How much frustration a ferromagnet on a 1/2-depleted face-centred cubic lattice survives, J = (−1, J₂, −1)

Spins 1/2 sit on an infinite face-centred cubic lattice with 1/2 of its sites removed. Its 3D cell has four sites (A1 to A4), and A3(0,0,1) is A3 shifted by (0,0,1) cells. Each cell's twelve bonds form three symmetry classes:
class 1, J₁ = −1: A1–A3(0,0,1), A2–A4(0,−1,0) (making dimers)
class 2, J₂ > 0: A1–A3, A2–A4 (making dimers)
class 3, J₃ = −1: A1–A2, A1–A2(1,0,0), A1–A4, A1–A4(1,0,0), A2–A3, A2–A3(−1,0,0), A3–A4, A3–A4(1,0,0) (making one-dimensional strands)
H = Σ J Sᵢ·Sⱼ counts each bond once, with ħ = 1. Bound J₂*, the largest J₂ at which the fully polarized state is a ground state.

Bounds are rounded outwards (lower ones down, upper ones up), and a tiny safety margin can shift even round values. Gaps and percentages come from the printed bounds.

Let p₁, p₂, p₃ average the singlet projector Π = 1/4 − S·S by class. A cell's energy exceeds the polarized state's by 2p₁ − 2J₂p₂ + 8p₃. Three spins obey aΠ₁₂ + bΠ₂₃ ≥ Π₁₃/(1/a + 1/b) for a, b > 0, like conductances in series. The path A1–A4(1,0,0)–A3 spans a class-2 bond. Sharing each ferromagnetic coupling among that path's symmetry copies gives 2 to each of its two class-3 bonds. So J₂* ≥ 1/(2 × 1/2) = 1.

To test a magnon, tilt the spins by small angles proportional to u = −1, 0, 1, 0 on A1, A2, A3, A4, changing sign with each step along the third axis. A bond's Π is then proportional to (Δu)², and by class Σ(Δu)² is 0, 4 and 8 × 1² = 8. So J₂* ≤ 8/4 = 2.

Each of these optimized states lies below the polarized one for J₂ over its entry, by interval arithmetic.
state | J₂* ≤
two magnons over 3000 nearby relative positions, with Bloch phases (0°, 180°, 180°) per cell | 1.797
three magnons over 9000 nearby relative positions, with Bloch phases (0°, 180°, 0°) per cell | 1.681
four magnons over 12000 nearby relative positions, with Bloch phases (0°, 0°, 0°) per cell | 1.619
one 16-site cluster, repeated by (2,1,−1) (1,0,1) (1,−1,0), with p₂ = 1.00 | 1.251
one 16-site cluster joined by four 4-site gates, repeated by (2,1,−1) (1,0,1) (1,−1,0), with p₂ = 1.00 | 1.251

Spread the coefficients of 2p₁ − 2J₂p₂ + 8p₃ over a cluster to make an operator W, perhaps with added terms whose weights cancel over equivalent places. If W ≥ 0, then summing its symmetry copies shows that no state lies below the polarized one, so J₂* ≥ J₂. Here are six of 49 clusters tried with tuned weights, each the best trade-off of bound and simplicity in its size range, except IV, picked as a weaker contrast:
I, a class-3 bond with four of its eight neighbours: A1, A2, A3, A4, A3(0,0,1), A4(0,−1,0)
II, a tetrahedron with four of its eight neighbours: A1, A2, A3, A4, A1(0,0,−1), A2(0,1,0), A3(0,0,1), A4(0,−1,0)
III, a tetrahedron with seven of its eight neighbours: A1, A2, A3, A4, A1(−1,0,0), A3(−1,0,0), A2(1,0,0), A4(1,0,0), A1(0,0,−1), A2(0,1,0), A4(0,−1,0)
IV, a class-1 bond with its ten neighbours: A1, A3(0,0,1), A3, A1(0,0,1), A2, A4, A2(1,0,0), A2(0,0,1), A4(1,0,0), A4(0,0,1), A2(1,0,1), A4(1,0,1)
V, A1 with its six neighbours and six further sites: A1, A3, A3(0,0,1), A1(0,0,−1), A1(0,0,1), A2, A4, A2(1,0,0), A4(1,0,0), A2(0,0,1), A4(0,0,1), A2(1,0,1), A4(1,0,1)
VI, a class-1 bond with its ten neighbours and two further sites: A1, A3(0,0,1), A3, A1(0,0,1), A1(0,0,−1), A3(0,0,2), A2, A4, A2(1,0,0), A2(0,0,1), A4(1,0,0), A4(0,0,1), A2(1,0,1), A4(1,0,1)
The table has the best J₂ at which a search by Newton's method certified each, to 0.001, with the number of free weights in brackets.
cluster | sites | equal weights | tuned weights | added pair terms | added four-site terms | gap relative to 1.251 | seconds
I | 6 | 1.135 | 1.135 (2) | 1.137 (3) | 1.138 (9) | 9.0% | 0.3
II | 8 | 1.138 | none free | none free | none free | 9.0% | 0.3
III | 11 | 1.089 | 1.140 (9) | 1.141 (22) | not run | 8.8% | 2
IV | 12 | 1.069 | 1.133 (2) | none free | not run | 9.4% | 1
V | 13 | 1.085 | 1.166 (7) | 1.166 (14) | not run | 6.8% | 7
VI | 14 | 1.099 | 1.172 (3) | 1.172 (5) | not run | 6.3% | 6

At J₂ = 1.17, number the sites of VI from 1 to 14 and share out these weights evenly:
Π, class 1, total 2: 1 over 1–2; 1 over 3–5, 4–6
Π, class 2, total −2.34: −1.94 over 1–3, 2–4; −0.4 over 7–8, 9–11, 10–12, 13–14
Π, class 3, total 8: 4 over 1–7, 1–8, 1–9, 1–11, 2–10, 2–12, 2–13, 2–14; 4 over 3–7, 3–8, 3–9, 3–11, 4–10, 4–12, 4–13, 4–14
Interval Cholesky factorization proves W ≥ 0.0010 outside the polarized multiplet, where it vanishes, so J₂* ≥ 1.17. The table's 1.172 comes from a separate certificate at that J₂, with the weights tuned to seven decimals.

The best lower bound is the table's entry for VI with tuned weights, whose certificate isn't printed. So 1.172 ≤ J₂* ≤ 1.251. Cluster VI closes 69% of the distance from 1 to 1.251. The softest single magnon found would put the threshold at 2.000, which the state of one 16-site cluster proves too high by at least 0.749.